Enclosing the natural occupation numbers of triplet cyclooctatetraene

Cyclooctatetraene, C₈H₈, is the planar ring CH–CH–CH–CH–CH–CH–CH–CH, numbered 1 to 8 in that order. The ring atoms lie on a circle in the yz plane, with z pointing from its centre to C1 and numbers increasing from +z towards +y, and outside bonds are radial. Its bonds, and their symmetric copies, are C1–C2 = 1.41 and C–H = 1.09 Å. Ĥ is the Coulomb Hamiltonian of 8 π electrons (48 more are frozen) in 8 orbitals: π₁² π₂² π₃² π₄¹ π₅¹ of Hartree–Fock (ROHF) in cc-pVDZ, and the 3 virtual π combinations closest to the STO-3G space. Its rounded integrals define a finite-basis problem, not the continuum one. Energies are in mEh, with totals counted from E(ROHF) = −307.506 Eh. The spin-averaged Fock levels are π₁ −481, π₂ −394, π₃ −394, π₄ −114, π₅ −114, π₆ 315, π₇ 315 and π₈ 462. Percentages are uncertified weights of vectors in excitations i → a of the ROHF determinant (only the largest are listed).

ψ is the lowest of 600 ³B₃g states (in D₂h), and n₁ ≥ … ≥ n₈ are the eigenvalues of its spin-summed one-electron density matrix. Given sharp floors L under its energy and β under the next level, bound them from the energies E and occupations of trial states φ: configuration interaction truncated by excitation rank. Bounds are rounded outwards. Widths are taken from the printed bounds; other table entries, intermediate steps and diagnostics use unrounded values.

As an exception, sums of occupations come from their rounded bounds. The margin (±) from Weyl's inequality is rounded up.

The second ³B₃g level (59% π₁ → π₅), rounded down, is β = 101. A verified Cholesky factorization of Ĥ − β plus a rank-one term proves that only ψ lies below it (this step needs the whole matrix, and is not timed below). A converged Temple bound gives L ≈ −92.3391. By Eckart, the angle between φ and ψ has sin²θ ≤ (E − L)/(β − L). Half of any orbital's occupation is a probability, sin²α, and no measurement separates two states by more than their angle, so α moves by at most θ. By min–max this holds for each n_k.

CISDT lies 1.5558 above L, so θ ≤ arcsin √(1.5558/193.339) ≈ 0.08983. Its n₆ = 0.0748 has α = 0.1946, so ψ's lies between 2 sin²(0.1946 − θ) and 2 sin²(0.1946 + θ), in [0.021, 0.158]. Its n₃ = 1.9175 has α = 1.3662, so ψ's lies between 2 sin²(1.3662 − θ) and 2 sin²(1.3662 + θ), in [1.831, 1.974]. Weyl's inequality with the trace distance gives only n₆ = 0.0748 ± 0.180, which does not even prove it positive. The last column divides by the uncertified true n₆ = 0.0784.
φ | dimension | ms to find φ | E − L | θ ≤ | true θ (uncertified) | n₃ of φ | of ψ | n₆ of φ | of ψ | width/n₆
ROHF | 1 | <0.1 | 92.3 | 0.763 | 0.41 | 2 | [1.044, 2] | 0 | [0, 0.956] | 12
CIS | 12 | 0.1 | 55.2 | 0.564 | 0.28 | 1.9648 | [1.176, 2] | 0.0352 | [0, 0.824] | 11
CISD | 90 | 0.4 | 7.08 | 0.193 | 0.087 | 1.9312 | [1.726, 2] | 0.0627 | [0, 0.263] | 3.4
CISDT | 300 | 3 | 1.56 | 0.0899 | 0.033 | 1.9175 | [1.831, 1.974] | 0.0748 | [0.021, 0.158] | 1.7
CISDTQ | 508 | 12 | 0.104 | 0.0233 | 0.0072 | 1.9136 | [1.893, 1.932] | 0.0780 | [0.061, 0.098] | 0.47
CISDTQ5 | 591 | 16 | 0.00634 | 0.00573 | 0.0016 | 1.9132 | [1.9084, 1.9178] | 0.0784 | [0.0740, 0.0830] | 0.11

With CISDTQ5's θ ≤ 0.00573:
occupation | φ's natural orbital | in φ | α | in ψ
n₁ | 100% π₁ | 1.9540 | 1.4185 | [1.9504, 1.9574]
n₂, n₃ | degenerate | 1.9132 | 1.3609 | [1.9084, 1.9178]
n₄, n₅ | degenerate | 1.0105 | 0.7906 | [0.999, 1.022]
n₆, n₇ | degenerate | 0.0784 | 0.1993 | [0.0740, 0.0830]
n₈ | 100% π₈ | 0.0419 | 0.1453 | [0.0387, 0.0453]

The weak occupations, from n₆ on, add up to [0.186, 0.212], while 8 less the others gives [0.163, 0.235]. Between 0.02 and 1.98, a common rule for choosing active orbitals, lie n₁ to n₈, and provably no others. Lowering L by 0.1 would widen n₆ to [0.061, 0.098], by 1 to [0.032, 0.144] and by 10 to [0, 0.338].